The magnetization curve of the spin-(½, 1) XXZ bond-alternating chain

Each cell n ∈ ℤ has spins aₙ and bₙ of lengths ½ and 1 (ħ = 1), and

H = H₀ − h Sᶻ_total, with H₀ = Σₙ [aˣₙbˣₙ + aʸₙbʸₙ + 3 aᶻₙbᶻₙ + 2 (bˣₙaˣₙ₊₁ + bʸₙaʸₙ₊₁) + 6 bᶻₙaᶻₙ₊₁].

Bound M, the ground state's Sᶻ per cell, for h ≥ 0.

Bounds on energies, M and h are rounded outwards (lower ones down, upper ones up). Widths come from the printed bounds.

Let e(h) be the ground-state energy per cell. At h = 8, the translates of

K = 0.5 (aˣ₁bˣ₁ + aʸ₁bʸ₁) + 0.5 (aˣ₂bˣ₂ + aʸ₂bʸ₂) + aᶻ₁bᶻ₁ + 2 aᶻ₂bᶻ₂ + bˣ₁aˣ₂ + bʸ₁aʸ₂ + bˣ₂aˣ₃ + bʸ₂aʸ₃ + 3.25 bᶻ₁aᶻ₂ + 2.75 bᶻ₂aᶻ₃ − aᶻ₁ − 4.25 aᶻ₂ − 2.75 aᶻ₃ − 4 bᶻ₁ − 4 bᶻ₂

add up to H. The lowest sectors of K begin at −8.810 for total Sᶻ = ½ (18 states), −8.8325 for 3/2 (12), −8.719 for 5/2 (5) and −7.5 for 7/2 (1). So e(8) ≥ −8.833.

Below, L ≤ e comes in the same way from clusters of up to seven spins, with the best added operator that cancels between translates. These are separate certificates, which are not printed, and L(8) = −8.80914 improves on the bound from K. A matrix-product state with ⟨H₀⟩ ≤ ε and magnetization m (both rounded safely) gives e ≤ U = ε − hm, rounded up. Reversing all spins shows that M ≥ 0 for h > 0. A ground state at h is a trial state at h′, so (h′ − h)M ≤ U(h) − L(h′), and the best h′ on each side gives the last column. A cluster certificate proves M = 1.5 for h > 9.843.

h | ε | m | U | L | proved M
0 | −4.80912 | 0.5 | −4.80912 | −4.80914 | within ±0.51
1 | −4.80912 | 0.5 | −5.30912 | −5.30914 | 0.49998 to 0.50001
2 | −4.80912 | 0.5 | −5.80912 | −5.80914 | 0.49999 to 0.50001
3 | −4.80912 | 0.5 | −6.30912 | −6.30914 | 0.49999 to 0.50001
4 | −4.80912 | 0.5 | −6.80912 | −6.80914 | 0.49999 to 0.50001
5 | −4.80912 | 0.5 | −7.30912 | −7.30914 | 0.49999 to 0.50001
6 | −4.80912 | 0.5 | −7.80912 | −7.80914 | 0.49999 to 0.50001
7 | −4.80912 | 0.5 | −8.30912 | −8.30914 | 0.49999 to 0.50002
8 | −4.80912 | 0.5 | −8.80912 | −8.80914 | 0.499 to 0.570
9 | −1.9562 | 0.8235 | −9.3677 | −9.379 | 0.55 to 1.14
10 | 4.5 | 1.5 | −10.5 | −10.5 | 1.5

The trial energy −4.80912 − 0.5h exceeds L(0) by at most 0.00002 and L(8) by at most 0.00002, so 0.5 − 0.00002/h ≤ M ≤ 0.5 + 0.00002/(8 − h) in between. For 2 ≤ h ≤ 6, this keeps M within 0.49999 to 0.50001, where 1/2 is 1/3 of saturation. The trial state at h = 0 has, averaged over n, ⟨aᶻₙ⟩ = −0.461, ⟨bᶻₙ⟩ = 0.961, ⟨aˣₙbˣₙ + aʸₙbʸₙ⟩ = −0.095, ⟨aᶻₙbᶻₙ⟩ = −0.448, ⟨bˣₙaˣₙ₊₁ + bʸₙaʸₙ₊₁⟩ = −0.256 and ⟨bᶻₙaᶻₙ₊₁⟩ = −0.476.

At h = 4, the rows 0 and 8 give (−4.80914 + 6.80912)/4 ≤ M ≤ (−6.80912 + 8.80914)/4. That interval depends on the cluster (a run of sites in the order a₁, b₁, a₂, …) as follows. The row a₁…a₃ beats the −8.833 of K on the same cluster, because K has only simple weights and no other added operator.

best of up to three clusters of each length, by the sum of both L | L(0) | L(8) | M(4) | width, as a part of saturation | time
b₁a₂b₂ | −4.838 | −9.16 | 0.492 to 0.588 | 6.4% | 0.1 s
b₁…a₃ | −4.8155 | −8.8151 | 0.4984 to 0.5015 | 0.21% | 0.1 s
a₁…a₃ | −4.80939 | −8.80936 | 0.49993 to 0.50006 | 0.0087% | 0.2 s
a₁…b₃ | −4.80928 | −8.80928 | 0.49996 to 0.50004 | 0.0053% | 0.3 s
first table (up to 7 spins) | −4.80914 | −8.80914 | 0.49999 to 0.50001 | 0.0013% | 3 s

The rounded table can't prove an exactly flat plateau, but it limits how wide one can be. A state of magnetization M has ⟨H₀⟩ ≥ L + hM for every row of the first table. To be a ground state it must lie at or below every trial energy, which is possible only between the fields listed here for chosen values of M.

M | ⟨H₀⟩ ≥ | lowest h | highest h
0 | −4.80914 | 0 | (−4.80912 + 4.80914)/0.5 ≤ 0.01
1/2 | −4.80914 | 0 | (−1.9562 + 4.80914)/(0.8235 − 0.5) ≤ 8.82
1 | −0.379 | (−0.379 + 1.9562)/(1 − 0.8235) ≥ 8.93 | (4.5 + 0.379)/(1.5 − 1) ≤ 9.76